Certified correlations of a spin-½ Heisenberg strip with three sites, one triangle and one pentagon per cell

Each cell n ∈ ℤ has spins aₙ, bₙ and cₙ of length ½ (ħ = 1), and

H = Σₙ [aₙ·bₙ + bₙ·cₙ + aₙ·cₙ + bₙ·bₙ₊₁ + cₙ·aₙ₊₂].

Bound the mean of O = bₙ·aₙ₊₁, averaged over n, in every ground state, and then other correlations.

Bounds are rounded outwards (lower ones down, upper ones up). Widths come from the printed bounds.

The spectrum of O runs from −0.75 to 0.25. A matrix-product state of bond dimension χ = 48 has energy at most U = −1.4256 per cell. A ground state of H is a trial state for H + tΣₙO, so if that operator's energy is at least L(t), then t⟨O⟩ ≥ L(t) − U.

For t = 1, that operator is the sum of the translates of

K = 0.3 a₁·b₁ + 0.4 a₂·b₂ + 0.3 a₃·b₃ + 0.6 b₁·c₁ + 0.4 b₂·c₂ + 0.9 a₁·c₁ + 0.1 a₂·c₂ + 0.5 b₁·b₂ + 0.5 b₂·b₃ + c₁·a₃ + 0.2 b₁·a₂ + 0.8 b₂·a₃.

The lowest sectors of K begin at −1.735 for total spin 0, −1.7715 for 1 and −1.744 for 2. So ⟨O⟩ ≥ (−1.772 + 1.4256)/1 ≥ −0.347.

Averaged over translations, any state's density matrix on the consecutive sites a₁, b₁, c₁, a₂, b₂, c₂, a₃, b₃, c₃, a₄, b₄ (written a₁…b₄) has equal marginals on its first and last eight spins. Minimizing the energy over all such matrices, at round values of t picked with hindsight from the optimization below, gives:

t | L(t) | ⟨O⟩
−5 | −2.469 | ≤ 0.209
−2 | −1.798 | ≤ 0.187
−1 | −1.616 | ≤ 0.191
0.5 | −1.565 | ≥ −0.279
1 | −1.692 | ≥ −0.267
2 | −2.128 | ≥ −0.352

With t optimized for each side, and shown rounded, the interval closes as follows. Each row rests on separate certificates, which are not printed. At infinite t, H drops out, which leaves a bound on O alone, such as an end of its spectrum. Widths are fractions of the operator's spectral range.

best cluster tried of each length, by L(0) | L(0) | best t (lower, upper) | ⟨O⟩ | width | time
b₁…a₃ | −2.25001 | 3.2, −∞ | −0.525 to 0.25 | 78% | 0.08 s
a₁…a₃ | −1.788 | 1.402, −17 | −0.414 to 0.248 | 66% | 0.1 s
a₁…b₃ | −1.627 | 0.757, −9.31 | −0.308 to 0.245 | 55% | 0.1 s
a₁…c₃ | −1.547 | 0.76, −1.77 | −0.272 to 0.195 | 47% | 0.2 s
a₁…a₄ | −1.542 | 0.76, −1.607 | −0.262 to 0.185 | 45% | 0.8 s
a₁…b₄ | −1.524 | 0.753, −1.5 | −0.257 to 0.184 | 44% | 3 s

Without any U, a₁…b₄ allows −0.75 to 0.25; with U = −0.812 (χ = 1), −0.628 to 0.25; with U = −1.05 (χ = 2), −0.538 to 0.25; with U = −1.216 (χ = 4), −0.447 to 0.247; with U = −1.358 (χ = 8), −0.334 to 0.218.

The same method bounds other means. The last two columns, from the density matrix that gives L(0) and from the trial state, are uncertified.

operator | spectral range | proved on a₁…b₄ | width | at L(0) | trial state
aₙ·bₙ | 1 | −0.368 to 0.187 | 56% | −0.026 | −0.139
aₙ·cₙ | 1 | −0.693 to −0.024 | 67% | −0.456 | −0.233
bₙ·bₙ₊₁ | 1 | −0.501 to −0.227 | 27% | −0.487 | −0.364
cₙ·aₙ₊₂ | 1 | −0.717 to −0.226 | 49% | −0.529 | −0.551
cₙ·aₙ₊₁ | 1 | −0.327 to 0.221 | 55% | −0.00005 | 0.057
bₙ·aₙ₊₁ | 1 | −0.257 to 0.184 | 44% | −0.003 | 0.003
aₙ·aₙ₊₁ | 1 | −0.300 to 0.225 | 53% | −0.0001 | −0.062
aₙ·bₙ₊₁ | 1 | −0.257 to 0.213 | 47% | −0.003 | 0.088
aₙ·cₙ₊₁ | 1 | −0.329 to 0.229 | 56% | −0.00005 | 0.018

The signs of ⟨aₙ·bₙ⟩, ⟨cₙ·aₙ₊₁⟩, ⟨bₙ·aₙ₊₁⟩, ⟨aₙ·aₙ₊₁⟩, ⟨aₙ·bₙ₊₁⟩ and ⟨aₙ·cₙ₊₁⟩ stay open.